OHe⁹⁺ at a bond length of 1, 5gδ state: a lower bound for an excited state, by cutting at its nodes

An electron moves around two fixed nuclei on the z axis: A, of charge 8, at z = −0.5, and B, of charge 2, at z = 0.5. Its distances are a from A and b from B. In atomic units, without the constant Coulomb energy between A and B,
  H = −∇²/2 + V, with V = −8/a − 2/b.
Use the prolate spheroidal coordinates λ = a + b and μ = a − b, and let p = λ² − μ², so that λ ≥ 1, −1 ≤ μ ≤ 1 and V = 12μ/p − 20λ/p. The eigenfunctions with angular momentum 2 about the axis can be taken to be (x + iy)² times a function of λ times a function of μ. E is the energy of the one with no nodes in λ and two nodes in μ, named here by its united-atom limit. Numerically, E ≈ −2.01256 (computed). The task is to prove E ≥ −2.017 without a basis set.

With the factor (x + iy)² taken out, 0.5p(H + 2.017) acts as the sum of
  L = −(λ² − 1)∂²/∂λ² − 6λ∂/∂λ + 1.0085λ² − 10λ and
  M = −(1 − μ²)∂²/∂μ² + 6μ∂/∂μ + 6μ − 1.0085μ².
Let F be L's eigenvalue with no nodes, and G be M's with two nodes. If −2.017 is replaced by a higher energy, F + G falls, because p > 0, and it vanishes at E. So the claim is that F + G ≥ 0. Numerically F ≈ −13.6403 and G ≈ 13.6898, so the two lower bounds can afford to lose 0.0495 between them.

To bound an eigenvalue with n nodes, cut the range at any n points. Vanishing there is n conditions, so by the min–max principle the eigenvalue is at least the lowest of the pieces' own lowest eigenvalues, for functions that vanish at the cuts. Nothing is lost if the cuts are at the true nodes. By Barta's inequality, a piece's lowest eigenvalue is at least the infimum of w = Lφ/φ, or Mφ/φ, for any smooth φ that is positive inside it. Take φ to be exp(−S) times a factor that vanishes at the cuts, with separate coefficients in S on each piece. Each round works on one variable, and first tries moving its cuts, if any are free to move. If there are none, or that wins back too little of the loss, it adds a term instead. The terms to try are drawn at random from a short list, with some constants sized from the computed mean of λ. They are judged by the total over the pieces, since moving the cuts can share out a gain. Optimized values are only computed. The losses come from the printed numbers, as does the final percentage, which is rounded up.

λ needs no cut.
On λ ≥ 1, with φ = exp(−αλ),
  w = −α²(λ² − 1) + (6α − 10)λ + 1.0085λ².
The best choice is α ≈ 0.620, for which inf w ≈ −15.41.

First cut μ at the nodes of the united atom's spherical harmonic, μ = −0.38 and 0.38. With only μ in S, some piece has no bound (computed), so include μ² too.
On −1 ≤ μ ≤ −0.38, with φ = (−0.38 − μ) exp(−αμ − βμ²),
  w = 2β(1 − μ²) + (6 − 6α)μ − (12β + 1.0085)μ² − 2α(1 − μ²)/(−0.38 − μ) − 6μ/(−0.38 − μ) − 4βμ(1 − μ²)/(−0.38 − μ) − (1 − μ²)(α + 2βμ)².
The best choice is α ≈ 1.35 and β ≈ 0.143, for which inf w ≈ 9.1.
On −0.38 ≤ μ ≤ 0.38, with φ = (0.38 + μ)(0.38 − μ) exp(−αμ − βμ²),
  w = 2β(1 − μ²) + (6 − 6α)μ − (12β + 1.0085)μ² − (14μ² − 2)/((0.38 + μ)(0.38 − μ)) − 4αμ(1 − μ²)/((0.38 + μ)(0.38 − μ)) − 8βμ²(1 − μ²)/((0.38 + μ)(0.38 − μ)) − (1 − μ²)(α + 2βμ)².
The best choice is α ≈ 0.123 and β ≈ −0.184, for which inf w ≈ 13.4.
On 0.38 ≤ μ ≤ 1, with φ = (μ − 0.38) exp(−αμ − βμ²),
  w = 2β(1 − μ²) + (6 − 6α)μ − (12β + 1.0085)μ² + 2α(1 − μ²)/(μ − 0.38) + 6μ/(μ − 0.38) + 4βμ(1 − μ²)/(μ − 0.38) − (1 − μ²)(α + 2βμ)².
The best choice is α ≈ −1.41 and β ≈ 0.448, for which inf w ≈ 17.7.

Round 1. The bounds lose 1.8 on F and 4.6 on G, so work on G. The lowest piece is −1 ≤ μ ≤ −0.38. A piece's level rises as it shrinks, so adjust the cuts numerically, towards equal bounds. Rounded, the new cuts are at μ = −0.4974 and 0.2432, and inf w on the pieces is 13.596, 13.593 and 13.595.

Round 2. The bounds lose 1.8 on F and 0.097 on G, so work on F. The best S is about 0.62λ, for which w is −6.3, −11.4, −15.4, 8.3 and 199.8 at λ = 1.2, 2.5, 5, 11.2 and 23.6. Try another term in S:
  term | inf w
  ln(5 + λ) | −14.51
  1/λ | −14.79
  λ³ | not tried, as it would send w to −∞ for large λ
  1/(1 + λ) | −14.00
  λ² | not tried, as it would send w to −∞ for large λ
Keep 1/(1 + λ), so that S = αλ + β/(1 + λ).

Round 3. The bounds lose 0.36 on F and 0.097 on G, so work on F. The best S is about 0.791λ + 6.42/(1 + λ), for which w is −14.00, −13.49, −13.99, −3.96 and 98.09 at λ = 1.2, 2.5, 5, 11.2 and 23.6. Try another term in S:
  term | inf w
  1/(5 + λ) | −13.6580
  λ² | not tried, as it would send w to −∞ for large λ
  ln(5 + λ) | −13.6812
Keep 1/(5 + λ), so that S = αλ + β/(1 + λ) + γ/(5 + λ).

Round 4. The bounds lose 0.018 on F and 0.097 on G, so work on G. An attempt to move the cuts gains little. The piece whose bound is furthest below its own computed level is 0.2432 ≤ μ ≤ 1, where the best S is about −0.65262μ + 0.27μ², for which w is 23.247, 13.795, 13.619, 13.724 and 13.673 at μ = 0.28, 0.45, 0.62, 0.79 and 0.94. Try another term in S:
  term | inf w on each piece
  μ³ | 13.681, 13.596, 13.727
  μ⁶ | 13.671, 13.593, 13.700
  ln(1 + μ²) | 13.686, 13.594, 13.735
Keep ln(1 + μ²), which has the highest total, so that S = αμ + βμ² + γ ln(1 + μ²).

Round 5. The bounds lose 0.018 on F and 0.096 on G, so work on G. The lowest piece is −0.4974 ≤ μ ≤ 0.2432. A piece's level rises as it shrinks, so adjust the cuts numerically, towards equal bounds. Rounded, the new cuts are at μ = −0.49737 and 0.24121, and inf w on the pieces is 13.6847, 13.6845 and 13.6848.

The bounds are now about −13.6580 and 13.6845, whose sum is safely positive. So it is enough to prove F ≥ −13.67 and G ≥ 13.67. On each piece, try subsets of the terms, and keep the fewest that leave room for rounding. Round their coefficients one at a time, optimizing the rest again. With these rounded coefficients, each piece's inequality is one for a polynomial on an interval, and is proved by Bernstein subdivision:
  λ ≥ 1: φ = exp(−S) with S = 0.923λ + 3.6/(1 + λ) + 20/(5 + λ) gives w ≥ −13.67
  −1 ≤ μ ≤ −0.49737: φ = (−0.49737 − μ) exp(−S) with S = 3.06μ + 0.3μ² + ln(1 + μ²) gives w ≥ 13.67
  −0.49737 ≤ μ ≤ 0.24121: φ = (0.24121 − μ)(0.49737 + μ) exp(−S) with S = 0.6μ − 0.03μ² gives w ≥ 13.67
  0.24121 ≤ μ ≤ 1: φ = (μ − 0.24121) exp(−S) with S = −1.08μ + 0.17μ² + 0.6 ln(1 + μ²) gives w ≥ 13.67
Hence F + G ≥ 0, and E ≥ −2.017, which is within 0.23% of the computed E.